An exciton moving across a magnetic field

An electron and a hole with mass ratio m_h/m_e = 1.5 have pseudomomentum K = 0.25 across a field B = 0.5, which puts their guiding centres K/B = 0.5 apart. In units with reduced mass and Coulomb coupling 1, their relative motion has H = ½(p + A)² + 0.03(x − 0.5)² + 0.03y² − 1/r, with A = (−0.05y, 0.05x, 0). Enclose E, the second level with even parity under z → −z, in the 3D continuum.

Bounds, including intermediate ones, are rounded outwards (lower ones down, upper ones up), and each ε up to which W ≥ 0 is proved is rounded down. Gaps and percentages come from the printed numbers.

Expanded, H = H₀ − 1/r with H₀ = ½p² + 0.03125ρ² − 0.03x + 0.05L_z + 0.0075, where ρ² = x² + y². Its normal modes have Ω⁴ − 0.13Ω² + 0.0036 = 0, or Ω = 0.2 and 0.3, and motion along z is free. So its spectrum in the sector starts at E₀ = 0.25.

Giving 0.36p² to the attraction puts its level n = 2 at −0.125/0.72. Then H₀ − 0.36p² has Ω⁴ − 0.04Ω² + 0.000225 = 0, or Ω = 0.08229 and 0.1823; and a classical minimum of −0.0009, so it's at least 0.1313. Together, E ≥ −0.0424.

To prove E ≥ ε, show that H − ε has at most one negative eigenvalue. For a share t of the kinetic energy, write H − ε = [t(p² + λ²)/2 − 1/r] + W. The bracket is diagonal in the Sturmians, which are Coulomb functions with the common exponent λ and ⟨1/r⟩ = 1. Its entries are tλn − 1, with n = radial nodes + ℓ + 1, so only the first few are negative. If W ≥ 0, then W ≥ WP(PWP)⁻¹PW for any projector P (Aronszajn), and with P on a few Sturmians that leaves a finite matrix.

Now P takes all Sturmians with n ≤ N. The upper bound is Rayleigh–Ritz's in the same shells, with its own λ, and both are checked in interval arithmetic.
N | functions | λ | t | lower | upper | gap/binding | seconds, given λ
2 | 4 | 1 | 0.37 | 0.013 | 0.138 | 0.77 | 0.03
3 | 10 | 0.8 | 0.44 | 0.043 | 0.115 | 0.44 | 0.03
5 | 35 | 1 | 0.274 | 0.075 | 0.0941 | 0.12 | 0.07
7 | 84 | 1 | 0.26 | 0.0849 | 0.0886 | 0.023 | 0.09
10 | 220 | 1 | 0.257 | 0.08674 | 0.08731 | 0.0035 | 0.6
14 | 560 | 1.2 | 0.19 | 0.087033 | 0.087085 | 3.2e-4 | 1
The binding energy obeys 0.162915 ≤ E₀ − E ≤ 0.162967, and relative gaps use its lower end. The earlier lower bound falls short of the best upper one by 79% (shared kinetic energy).

Keeping only the lowest angular momenta, at N = 10 and the same λ, with t searched afresh:
max ℓ | its weight in ψ at N = 14 (uncertified) | lower | upper
0 | 0.2727 | −0.09 | 0.25
1 | 0.4699 | 0.026 | 0.112
2 | 0.1870 | 0.059 | 0.105
3 | 0.0264 | 0.0810 | 0.0951
4 | 0.0332 | 0.0832 | 0.0914

At N = 10 and λ = 1, a small t leaves more Sturmians with tλn < 1, and a large t makes W ≥ 0 fail sooner:
t | 1/(tλ) | W ≥ 0 is proved up to ε = | lower
0.03 | 33.3 | 0.2312 | none found
0.06 | 16.7 | 0.2123 | none found
0.1 | 10.0 | 0.1871 | −0.10
0.257 | 3.89 | 0.0868 | 0.08674
0.51 | 1.96 | −0.0804 | −0.081

The best Ritz function's moments (uncertified) are ⟨1/r⟩ ≈ 0.374, ⟨x²⟩ ≈ 3.07, ⟨y²⟩ ≈ 2.24, ⟨z²⟩ ≈ 12.4, ⟨x⟩ ≈ 0.903 and ⟨L_z⟩ ≈ −0.492.

Other levels, bounded the same way:
sector | level | lower | upper | level − E ≥ | ≤
odd in z | 1 | 0.02784 | 0.02786 | −0.05925 | −0.05917
even in z | 1 | −0.44079 | −0.44078 | −0.52788 | −0.52781

Varying m_h/m_e, which leaves E₀ the same:
m_h/m_e | binding at least | at most
1.25 | 0.15658 | 0.15693
1.5 | 0.16291 | 0.16297
2 | 0.18651 | 0.18655
5 | 0.26546 | 0.26547